The best shape of cluster for the spinless t–V model on the maple-leaf lattice at n = 1/2

Spinless fermions move on an infinite two-dimensional lattice with sites A, B, C, D, E and F in each cell. Each cell's bonds, with the far end's cell offset in brackets, are of three types:
  α: A–B, A–F, B–C, C–D, D–E, E–F
  β: A–D(1,0), B–E(0,1), F–C(1,−1)
  γ: A–E(1,0), B–D(1,0), B–F(0,1), C–E(0,1), A–C(1,−1), F–D(1,−1)
Each site has five bonds.

  H = Σ_bonds [−t T_ij + V q_i q_j],

with T_ij = c†_i c_j + h.c. and q_i = n_i − ½. Here t = 1 and V = 4. There are n = 1/2 fermions per site, or 3 per cell, and e is the ground-state energy per site.

Which of these clusters of seven sites gives the highest lower bound on e? Sites are named by position, so B10 is site B of cell (1,0).
  (a) A01 B01 D02 E02 A10 B10 E11
  (b) A01 B01 D01 E01 F01 E02 D10
  (c) A01 B01 E02 A11 E11 F11 C20
  (d) A01 B01 C01 F01 E02 B10 E11
  (e) A00 B00 C00 D00 F01 C10 D10
  (f) A00 B00 C00 A01 E01 F01 D10
  (g) A00 B00 C00 E01 F01 D10 E10
  (h) A00 B00 C00 E01 F01 C10 D10
  (i) A01 B01 F01 F02 C10 D11 E11

Bounds are rounded outwards (lower ones down, upper ones up). Gaps come from the printed numbers.

Averaging a ground state over the lattice's symmetries keeps its energy and gives equivalent terms equal means. All sites are equivalent. So if a cluster operator h has the same total coefficient, for each type of term, as one cell of H − μ Σ q_i, then 6e = ⟨h⟩, which is at least the lowest level λ of h over all sectors of particle number. Each bound has its own best μ, and a cluster's means refer to a mixture of the lowest states of h with the right density. A cell has six α bonds, three β bonds and six γ bonds, so with the sites numbered as listed, equal weights are:
cluster | bonds | shape | weight of a bond (α, β, γ) | of a site
(a) | α 12 34 56, β 24 67, γ 17 | path | 2, 3/2, 6 | 6/7
(b) | α 12 15 34 45, β 26, γ 57 | tree | 3/2, 3, 6 | 6/7
(c) | α 12 46 56, β 23 67, γ 15 47 | triangle, four dangling sites | 2, 3/2, 3 | 6/7
(d) | α 12 14 23, β 25 67, γ 17 35 | triangle, four dangling sites | 2, 3/2, 3 | 6/7
(e) | α 12 23 34 67, β 17 56, γ 25 27 57 | three triangles, two dangling sites | 3/2, 3/2, 2 | 6/7
(f) | α 12 23 46 56, β 17 25, γ 26 27 35 67 | four triangles, one dangling site | 3/2, 3/2, 3/2 | 6/7
(g) | α 12 23 45 67, β 16 24, γ 17 25 26 34 56 | five triangles | 3/2, 3/2, 6/5 | 6/7
(h) | α 12 23 45 67, β 17 24 56, γ 25 27 34 57 | five triangles | 3/2, 1, 3/2 | 6/7
(i) | α 12 13 67, β 16 35, γ 15 17 24 26 46 57 | five triangles | 2, 3/2, 1 | 6/7

Upper bounds come from trial states. Uncorrelated sites, filled at random, have energy 0. A Hartree–Fock state in a tripled cell (densities that differ by up to 0.85 on equivalent sites) gives e ≤ −1.4741. Separate strips holding 9/10 of the bonds, in matrix-product states of bond dimension 50, give e ≤ −1.4131. A gap is the distance from a lower bound to −1.4741, relative to the energy 1.4741 gained over the uncorrelated sites.

Each bound is at its best μ. N lists the particle numbers in one optimal mixture, with uncertified probabilities.
cluster | equal weights | optimized weights | gap | N | seconds
(a) | −3.5877 | −3.2192 | 118% | 3 (0.50), 4 (0.50) | 0.1
(b) | −3.6755 | −3.3929 | 130% | 2 (0.11), 3 (0.39), 4 (0.39), 5 (0.11) | 0.1
(c) | −2.9074 | −2.4334 | 65% | 3 (0.50), 4 (0.50) | 0.1
(d) | −2.7951 | −2.3303 | 58% | 2 (0.33), 3 (0.17), 4 (0.17), 5 (0.33) | 0.1
(e) | −2.1127 | −1.8693 | 27% | 3 (0.50), 4 (0.50) | 0.1
(f) | −2.0335 | −1.7544 | 19% | 2 (0.03), 3 (0.64), 4 (0.12), 5 (0.21) | 0.2
(g) | −1.9139 | −1.7335 | 18% | 2 (0.02), 3 (0.48), 4 (0.47), 5 (0.03) | 0.2
(h) | −1.9874 | −1.7536 | 19% | 3 (0.537), 4 (0.426), 5 (0.037) | 0.2
(i) | −2.1084 | −1.7510 | 19% | 2 (0.08), 3 (0.40), 4 (0.47), 5 (0.05) | 0.2

Cluster (g) is best either way. Here a cluster with more bonds always gives the better optimized bound. Reweighting helps (c) most, by 0.4740.

The weights of (b), at μ = 0, round to
  h = −1.12 T_12 − 2.38 T_15 − 0.15 T_34 − 2.35 T_45 − 3 T_26 − 6 T_57 + 7.98 q_1 q_2 + 9.67 q_1 q_5 − 0.03 q_3 q_4 + 6.38 q_4 q_5 + 12 q_2 q_6 + 24 q_5 q_7.
With 0, 1, 2, … fermions the lowest levels are about 15.00, −8.74, −20.355, −20.358, −20.358, −20.355, −8.74, 15.00. The proved minimum gives e ≥ −20.3579/6 ≥ −3.3930. A separate certificate, not shown, has less rounded coefficients, and its own minimum over all particle numbers gives −3.3929.

The weights of (i), at μ = 0.53, round to
  h = −3.22 T_12 − 2.14 T_13 − 0.64 T_67 − 2.5 T_16 − 0.5 T_35 − 1.43 T_15 − 2.41 T_17 − 0.33 T_24 − 0.91 T_26 − 0.39 T_46 − 0.53 T_57 + 7.92 q_1 q_2 + 12.18 q_1 q_3 + 3.9 q_6 q_7 + 7.49 q_1 q_6 + 4.51 q_3 q_5 + 10.01 q_1 q_5 + 7.61 q_1 q_7 + 0.69 q_2 q_4 + 2.91 q_2 q_6 + 0.84 q_4 q_6 + 1.94 q_5 q_7 − 1.26 q_1 − 0.24 q_2 + 0.03 q_3 − 0.08 q_4 − 0.48 q_5 − 0.75 q_6 − 0.4 q_7.
The levels are about 16.59, −8.97, −10.503, −10.506, −10.511, −10.514, −9.61, 13.41. The proved minimum gives e ≥ −10.5138/6 = −1.7523. A separate certificate with less rounded coefficients gives −1.7510.

For (g), at μ = 0.54, h is the sum over rows of the coefficient times the average of the operators.
operators | equal share | mean at equal shares (uncertified) | optimized coefficient, rounded
T_ij on α bonds, total −6:
  T_12 | 1/4 | 0.59 | −2.29
  T_23 | 1/4 | 0.57 | −2.67
  T_45 | 1/4 | 0.71 | −0.53
  T_67 | 1/4 | 0.74 | −0.51
T_ij on β bonds, total −3:
  T_16 | 1/2 | 0.34 | −0.92
  T_24 | 1/2 | 0.24 | −2.08
T_ij on γ bonds, total −6:
  T_17 | 1/5 | 0.20 | −0.85
  T_25 | 1/5 | 0.03 | −2.06
  T_26 | 1/5 | 0.06 | −1.73
  T_34 | 1/5 | 0.31 | −0.74
  T_56 | 1/5 | 0.29 | −0.62
q_i q_j on α bonds, total 24:
  q_1 q_2 | 1/4 | −0.16 | 12.82
  q_2 q_3 | 1/4 | −0.15 | 7.01
  q_4 q_5 | 1/4 | −0.20 | 2.78
  q_6 q_7 | 1/4 | −0.17 | 1.39
q_i q_j on β bonds, total 12:
  q_1 q_6 | 1/2 | −0.04 | 5.49
  q_2 q_4 | 1/2 | 0.01 | 6.51
q_i q_j on γ bonds, total 24:
  q_1 q_7 | 1/5 | −0.03 | 0.16
  q_2 q_5 | 1/5 | −0.04 | 7.86
  q_2 q_6 | 1/5 | −0.01 | 11.03
  q_3 q_4 | 1/5 | −0.09 | 1.98
  q_5 q_6 | 1/5 | −0.11 | 2.97
q_i, total −3.24:
  q_1 | 1/7 | 0.06 | −0.11
  q_2 | 1/7 | −0.05 | −1.02
  q_3 | 1/7 | 0.07 | −0.12
  q_4 | 1/7 | −0.15 | −0.47
  q_5 | 1/7 | 0.17 | −0.38
  q_6 | 1/7 | −0.14 | −0.87
  q_7 | 1/7 | 0.04 | −0.27
The levels are about 16.62, −8.47, −10.402, −10.404, −10.404, −10.400, −9.61, 13.38. The proved minimum gives e ≥ −10.4042/6 ≥ −1.7341. A separate certificate with less rounded coefficients gives −1.7335. Equal weights let ⟨q_5⟩ exceed ⟨q_4⟩ by 0.32, and the optimum brings both to about 0.00.

The gap 0.2594 of (g) splits among the terms of H by the difference of their uncertified means:
term | coefficient per site | mean in the bound | in the best trial state | part of the gap
T_ij on α bonds | −1 | 0.4954 | 0.3118 | 0.184
T_ij on β bonds | −0.5 | 0.2597 | 0.0995 | 0.080
T_ij on γ bonds | −1 | 0.2365 | 0.1937 | 0.043
q_i q_j on α bonds | 4 | −0.1517 | −0.1812 | −0.118
q_i q_j on β bonds | 2 | −0.0044 | 0.0463 | 0.101
q_i q_j on γ bonds | 4 | −0.0640 | −0.0717 | −0.031

Two shapes can share H, each adding its own λ. Pairing (g) with (a), (b), (c), (d), (e), (f), (h) or (i) gains nothing at this precision.

Result: −1.7335 ≤ e ≤ −1.4741, a gap of 18%. The lower bound comes from the separate certificate for cluster (g).

With V tripled, the optimized bounds become (a) −7.7501, (b) −7.8927, (c) −4.9558, (d) −4.8915, (e) −3.7962, (f) −3.7497, (g) −3.7602, (h) −3.7651 and (i) −3.7642, so now (f) is best.